Moment hierarchy for the spin-1/2 XY model in a field on the line graph of the Cairo pentagonal lattice, J = (1, 1, 1, 1), h = 1.5

Spins 1/2 with Pauli matrices X, Y, Z sit on the infinite line graph of the Cairo pentagonal lattice (a site on each of its bonds, with two sites joined if those bonds meet). Its 2D cell has ten sites (A1 to A8, B1, B2), and B2(−1,0) is B2 shifted by (−1,0) cells. Each cell's 24 bonds form four symmetry classes:
class 1, J₁ = 1: A1–A5, A1–A8, A2–A3, A2–A6, A3–A4, A4–A6, A5–A7, A7–A8 (making squares)
class 2, J₂ = 1: A1–A7, A2–A4, A3–A6, A5–A8 (making dimers)
class 3, J₃ = 1: A1–B1, A2–B1, A3–B2(−1,0), A4–B1(0,−1), A5–B2, A6–B2, A7–B1(1,0), A8–B2(0,1) (making four-arm stars)
class 4, J₄ = 1: A1–A2, A3–A5(−1,0), A4–A7(−1,−1), A6–A8(0,−1) (making dimers)
H = Σ J (XᵢXⱼ + YᵢYⱼ) − h Σ Zᵢ counts each bond once, with h = 1.5. Bound the ground-state energy per site, e.

Bounds and proved ranges are rounded outwards (lower ends down, upper ends up), and the levels in the term-by-term sum down; a tiny safety margin can shift even round values. Gaps and percentages come from the printed numbers.

Let t₁, t₂, t₃, t₄ be the means of ⟨XX + YY⟩ over each class and m(A), m(B) those of ⟨Z⟩ over each letter's sites. Then e = 0.8 t₁ + 0.4 t₂ + 0.8 t₃ + 0.4 t₄ − 1.2 m(A) − 0.3 m(B). Averaged over spin rotations about z, a bond has ⟨XX⟩ = ⟨YY⟩ = t/2. Let each bond take the field 0.3 |J| from an A site and 0.375 |J| from a B site. One bond splits into blocks with ZZ = −1 and 1, with levels −2, 2, −0.6, 0.6 in classes 1, 2 and 4; ±√4.005625, −0.675, 0.675 in class 3. Term by term, e ≥ −(8/5) × 2 − (4/5) × 2.0015 = −4.8012.

Any state bounds e from above. These repeat a unit along the given cell vectors, perhaps with commuting or disjoint gates on top, so that interval arithmetic can evaluate them on the infinite lattice.
optimized unit | repeated by | e ≤
ten unentangled spins | (1,0) (0,1) | −1.5625 + 10⁻⁶
ten spins with 24 commuting gates exp(−iθSᶻSᶻ), one a bond, in local axes | (1,0) (0,1) | −1.6026
one 10-site cluster | (1,0) (0,1) | −1.6128
one 10-site cluster joined by one 4-site and two 3-site gates | (1,0) (0,1) | −1.6363

The matrix ⟨P†Q⟩ over any list of operators is positive semidefinite in every state. A ground state averaged over symmetries keeps its energy, so entries can be equated under translations and 8 point operations, and many vanish or coincide by spin symmetries and time reversal. Optimizing over the remaining entries, or moments, is a semidefinite program, whose dual certificate is verified in interval arithmetic. Lists are centred on A1 and B1, with 1 included, and reach is the sum of an operator's sites' distances from the centre, in bonds. For example, with A1, A5, A7, B1 as sites 0 to 3, the matrix's real part includes
P \ Q | X₀ | X₁ | X₂ | iZ₀Y₂ | iZ₀Y₃
X₀ | 1 | (1/2)t₁ | (1/2)t₂ | (1/2)t₂ | (1/2)t₃
X₁ | (1/2)t₁ | 1 | (1/2)t₁ | 0 | 0
X₂ | (1/2)t₂ | (1/2)t₁ | 1 | −⟨Z₀Z₂⟩ | 0
iZ₀Y₂ | (1/2)t₂ | 0 | −⟨Z₀Z₂⟩ | 1 | ⟨Y₂Y₃⟩
iZ₀Y₃ | (1/2)t₃ | 0 | 0 | ⟨Y₂Y₃⟩ | 1

rung | operators added (how many at each centre) | moments | e ≥ | relative gap to −1.6363 | seconds
1 | X, Y, Z to reach 1 (18+15); H's own bond strings to reach 1 (10+8) | 45 | −1.8918 | 16% | <0.1
2 | X, Y, Z to reach 3 (102+99); H's own bond strings to reach 4 (58+64) | 712 | −1.8593 | 14% | 0.8
3 | other Pauli strings on bonds to reach 2 (63+42) | 1337 | −1.7525 | 7.1% | 2
4 | H's own bond strings to reach 5 (104+104); other Pauli strings on bonds to reach 5 (364+364) | 4410 | −1.7352 | 6.0% | 36

Starting from rung 3's −1.7525, each group of operators is either dropped or extended by one shell, and the extensions' gains were used to choose rung 4:
operators | e ≥ if dropped | next reach (how many) | moments | e ≥ if extended
X, Y, Z | −1.8474 | 4 (180+183) | 1841 | −1.7520
H's own bond strings | −1.8189 | 5 (104+104) | 1767 | −1.7506
other Pauli strings on bonds | −1.8593 | 3 (140+126) | 2100 | −1.7384
Dropping other Pauli strings on bonds costs most, 0.1068 or 92% of that rung's gap. Of the extensions that were run, that of other Pauli strings on bonds gains most, 0.0141 or 12% of that rung's gap.

Rung 4 raises the −4.8012 found by hand to −1.7352, with a separate certificate that isn't printed. So −1.7352 ≤ e ≤ −1.6363, which is 0.0738 to 0.1727 below the unentangled state's −1.5625. Diagonalizing 10 sites with periods (1,0) (0,1) gives an uncertified −1.7000. Minimizing and maximizing a mean under rung 3 and e ≤ −1.6363 bounds it too.
symmetry-averaged mean | rung 4, uncertified | best trial state | proved range
t₁ | −0.387 | −0.132 | −1.243 to 0.063
t₂ | −0.445 | −0.507 | −1.677 to 0.993
t₃ | −0.326 | −0.367 | not run
t₄ | −0.815 | −0.368 | not run
m(A) | 0.380 | 0.589 | not run
m(B) | 0.680 | 0.597 | ≥ −0.309
XX on A1–B2 (2 steps) | 0.018 | not run | −0.360 to 0.452
XX on A1–A4(0,1) (2 steps) | 0.081 | not run | −0.643 to 0.719
XX on A1–A5(−1,0) (3 steps) | −0.061 | not run | −0.667 to 0.609
XX on A1–A3(0,1) (3 steps) | −0.054 | not run | not run
XX on A1–B2(−1,1) (4 steps) | 0.024 | not run | not run

At other values of h, rung 3 and a state with commuting gates, its repeating unit and angles chosen afresh for each row, give these bounds, beside some of the rung's uncertified means:
h | e ≥ | e ≤ | relative gap | m(A) | m(B) | XX on A1–B2
0 | −1.4656 | −1.1497 | 27% | 0.00 | 0.00 | 0.06
0.5 | −1.4941 | −1.1942 | 25% | 0.05 | 0.26 | 0.06
1 | −1.5723 | −1.3548 | 16% | 0.15 | 0.64 | 0.04
2 | −2.0001 | −1.9999 | 0.010% | 0.55 | 0.63 | 0.03
2.5 | −2.5001 | −2.4999 | 0.0080% | 1.00 | 1.00 | 0.00
3.5 | −3.5001 | −3.4999 | 0.0057% | 1.00 | 1.00 | 0.00